Young-diagram inequalities for the SU(3) period-three chain

For each n ∈ ℤ, the sites aₙ, bₙ and cₙ have three states (colours), P swaps two sites, and

H = Σₙ [4 P(aₙ, bₙ) + 3 P(bₙ, cₙ) + 8 P(cₙ, aₙ₊₁)].

Bound the ground-state energy per cell, e, in exact rationals.

Bounds and percentage ranges are rounded outwards (lower ends down, upper ends up), but values after ≈ are rounded to the nearest. The gap and percentages come from the printed bounds.

Averaged over n, let x = ⟨P(aₙ, bₙ)⟩, y = ⟨P(bₙ, cₙ)⟩ and z = ⟨P(cₙ, aₙ₊₁)⟩, so that e = 4x + 3y + 8z. A block here is two groups of sites, with one coupling inside each and one between them. The sum P(A) of all swaps in a group equals Σ(column − row) over the boxes of its Young diagram, which has at most three rows and is written by row lengths. The swaps across are P(A; B) = P(A ∪ B) − P(A) − P(B), and α⊗β → γ gives the diagrams of A, B and A ∪ B. A block's lowest level is a linear inequality on the means, and a linear program combines these.

Single bonds give x ≥ −1, y ≥ −1 and z ≥ −1, so e ≥ −4 − 3 − 8 = −15. Such blocks of three, four, five or six gain nothing in x, y and z alone.

Bring in the uncoupled p = ⟨P(cₙ, bₙ₊₁)⟩, which must cancel in the end:
- 2P(c₁, b₂; a₂) − P(c₁, b₂) is least for [11]⊗[1] → [111], at 2(−3 + 1) − (−1) = −3, tied with [2]⊗[1] → [21], so 2x + 2z − p ≥ −3.
- P(b₁, a₂, b₂; c₁) is least for [21]⊗[1] → [211], at −2 − 0 = −2, so y + z + p ≥ −2.
Then e = 2(2x + 2z − p) + y + 2(y + z + p) + 2z ≥ −6 − 1 − 4 − 2 = −13. An optimal point is x = −1/2, y = −1, z = −1, p = 0.

Bring in the uncoupled q = ⟨P(bₙ, aₙ₊₁)⟩, which must cancel in the end:
- P(b₁, b₂; c₁, a₂) is least for [11]⊗[2] → [211], at −2 + 1 − 1 = −2, tied with [2]⊗[11] → [211] and [2]⊗[2] → [22], so x + y + p + q ≥ −2.
- 2P(b₁, a₂; c₁) − P(b₁, a₂) is least for [11]⊗[1] → [111], at 2(−3 + 1) − (−1) = −3, tied with [2]⊗[1] → [21], so 2y + 2z − q ≥ −3.
Then e = (2/3)(x + y + p + q) + (5/3)(2x + 2z − p) + (y + z + p) + (2/3)(2y + 2z − q) + (7/3)z ≥ −4/3 − 5 − 2 − 2 − 7/3 = −38/3 ≈ −12.6667. An optimal point is x = −2/3, y = −2/3, z = −1, p = −1/3, q = −1/3.

All two-group blocks of up to six among seven consecutive sites (ordered a₁, b₁, c₁, a₂, …), with 18 unknowns, stay at −38/3. The uncoupled p and q were picked with hindsight, by trying subsets of the means in this program's certificate.

From above, take products of antisymmetrized blocks. A swap is −1 inside one, and between blocks its mean is the chance of equal colours. Periods of 1, 2, 3 and 4 cells were searched.
- Single sites, repeated every cell: give colour 1 to a₁, colour 2 to b₁ and colour 3 to c₁. Then x = 0, y = 0 and z = 0, so e ≤ 0.
- Pairs, repeated every cell: antisymmetrize c₁a₂ in colours {1, 2}; give colour 3 to b₁. Then x = 0, y = 0 and z = −1, so e ≤ −8.
- Up to three sites, repeated every cell: antisymmetrize c₁a₂b₂ in a singlet. Then x = −1, y = 1/3 and z = −1, so e ≤ −11.

Numerically, weighted clusters of 9 sites certify e ≥ −11.779 (0.9 s for the best cluster tried), and a matrix-product state of bond dimension 32 certifies e ≤ −11.64699 (2 s). The gap between the rational bounds −38/3 and −11 is 1.67, about 10% of the best upper bound's depth below the infinite-temperature energy of 5. By the numerical bounds, the rational lower bound's own error is 53 to 62% of that gap.

The matrix-product state has x = −0.8903, y = −0.1378, z = −0.9591, p = −0.7552 and q = 0.2556 (uncertified). Its excess over −38/3 is the sum of each inequality's slack times its multiplier:

inequality | slack | multiplier | product
x + y + p + q ≥ −2 | 0.4723 | 2/3 | 0.3149
2x + 2z − p ≥ −3 | 0.0564 | 5/3 | 0.0940
y + z + p ≥ −2 | 0.1479 | 1 | 0.1479
2y + 2z − q ≥ −3 | 0.5506 | 2/3 | 0.3671
z ≥ −1 | 0.0409 | 7/3 | 0.0954

These products, from the rounded means, add up to 1.0193.